The transverse-field Ising model on an 8-site fragment of the triangular lattice, at Γ = 1.5

With Pauli matrices on 8 sites, H = C − Γ Σ Xᵢ and C = Σ J ZᵢZⱼ over 13 bonds:
J = 2 on 3–7
J = 1 on 2–3, 3–6, 4–7, 5–6, 6–8
J = −1 on 1–3, 1–4, 2–5, 2–6, 3–4, 5–8, 6–7
Bound the lowest energy E₀.

Bounds are rounded outwards (lower ones down, upper ones up), and the values g(b) are rounded down before they are summed. Errors come from the printed bounds.

C is least, −12, in 2 configurations, such as {2,6,7} down, which frustrates 2–5. So −12 − 8×1.5 = −24 ≤ E₀ ≤ −12. Give each site half of its bonds' energy, of size at most ½Σ|J|. Xᵢ anticommutes with that, so E₀ ≥ −2×√(1.5² + 1²) − 3×√(1.5² + 1.5²) − √(1.5² + 2²) − √(1.5² + 2.5²) − √(1.5² + 3²) ≥ −18.740.

No off-diagonal element is positive, so E₀ ≥ min Hψ/ψ over configurations, for any ψ > 0 (Barta). Take ψ = r^(C/2) with r = 0.744. If flipping site i raises C by 2bᵢ, then Hψ/ψ = Σ g(bᵢ) with g(b) = −b/2 − 1.5×0.744ᵇ, which is at least −3.255 at b = 6, −2.842 at 5, −2.46 at 4, −2.118 at 3, −1.831 at 2, −1.616 at 1, −1.5 at 0, −1.517 at −1, −1.71 at −2, −2.143 at −3, −2.896 at −4, −4.081 at −5, −5.845 at −6. The worst configuration at each value of C:
C | configurations | down spins of the worst | Hψ/ψ
−12 | 2 | {2,6,7} | g(6) + g(5) + g(4) + g(3) + 2g(2) + 2g(1) ≥ −17.569
−10 | 6 | {2,5,6,7} | g(6) + g(4) + 3g(3) + g(2) + g(0) + g(−1) ≥ −16.917
−8 | 6 | {1,3,4,5} | g(6) + g(4) + 2g(3) + g(2) + g(1) + g(−1) + g(−2) ≥ −16.625
−6 | 14 | {2,4,6,7} | g(5) + g(4) + 2g(2) + 2g(1) + g(0) + g(−3) ≥ −15.839
−4 | 30 | {5,6,7} | 2g(4) + g(3) + g(2) + g(1) + g(0) + 2g(−3) ≥ −16.271
−2 | 34 | {2,7} | g(4) + g(3) + 2g(2) + g(0) + 2g(−1) + g(−5) ≥ −16.855
0 | 46 | {2,3,6,7} | g(3) + g(2) + 2g(1) + 2g(0) + g(−1) + g(−6) ≥ −17.543
2 | 58 | {1,4} | 3g(1) + 3g(0) + g(−1) + g(−6) ≥ −16.71
4 | 40 | {1,4,5} | 2g(1) + 2g(0) + 2g(−1) + g(−2) + g(−6) ≥ −16.821
6 | 16 | {1,4,5,6} | g(1) + 2g(0) + g(−1) + g(−2) + 2g(−3) + g(−4) ≥ −15.025
8 | 4 | {1,5,6} | g(0) + 2g(−1) + 2g(−2) + 2g(−3) + g(−4) ≥ −15.136
So Barta's bound is E₀ ≥ −17.569.

The eigenvector certifies −15.99203 ≤ E₀ ≤ −15.99202. It has mean X ≈ 0.63, and weight ≈ 0.33 on the 2 minima of C. Optimized Barta and Rayleigh bounds, with sizes counted after symmetry, and errors from that upper end relative to the 3.99202 that it gains below −12:
  log ψ ∝ C (1 parameter): −17.562 (39%) and −15.743 (6.2%)
  a weight per bond (13 parameters): −16.771 (20%) and −15.838 (3.9%)
  + ZᵢZⱼ at distance 2 (24 parameters): −16.376 (9.6%) and −15.952 (1.0%)
  + all ZᵢZⱼ (28 parameters): −16.336 (8.6%) and −15.956 (0.90%)
  + any function of each bᵢ (39 parameters): −16.079 (2.2%) and −15.9876 (0.11%)
Minimizing ⟨H⟩ subject only to ⟨O†O⟩ ≥ 0 needs no enumeration. It gives −16.370 (9.5%; 92 moments) with O spanned by 1 and single Paulis, −16.370 (9.5%; 209 moments) with bond ZZ too and −16.007 (0.38%; 1261 moments, 0.7 s) with all bond strings.

The two simple lower bounds at other fields, each retuned, with wC shared out among the sites and the rest bounded by C's minimum:
Γ | w | anticommutation ≥ | r | Barta ≥ | E₀ ≤
0.25 | 0.25 | −13.09 | 0.532 | −12.49 | −12.12
1 | 0.95 | −16.33 | 0.688 | −15.14 | −13.85
3 | 1 | −28.15 | 0.842 | −26.96 | −25.67
10 | 1 | −81.39 | 0.9499 | −80.84 | −80.42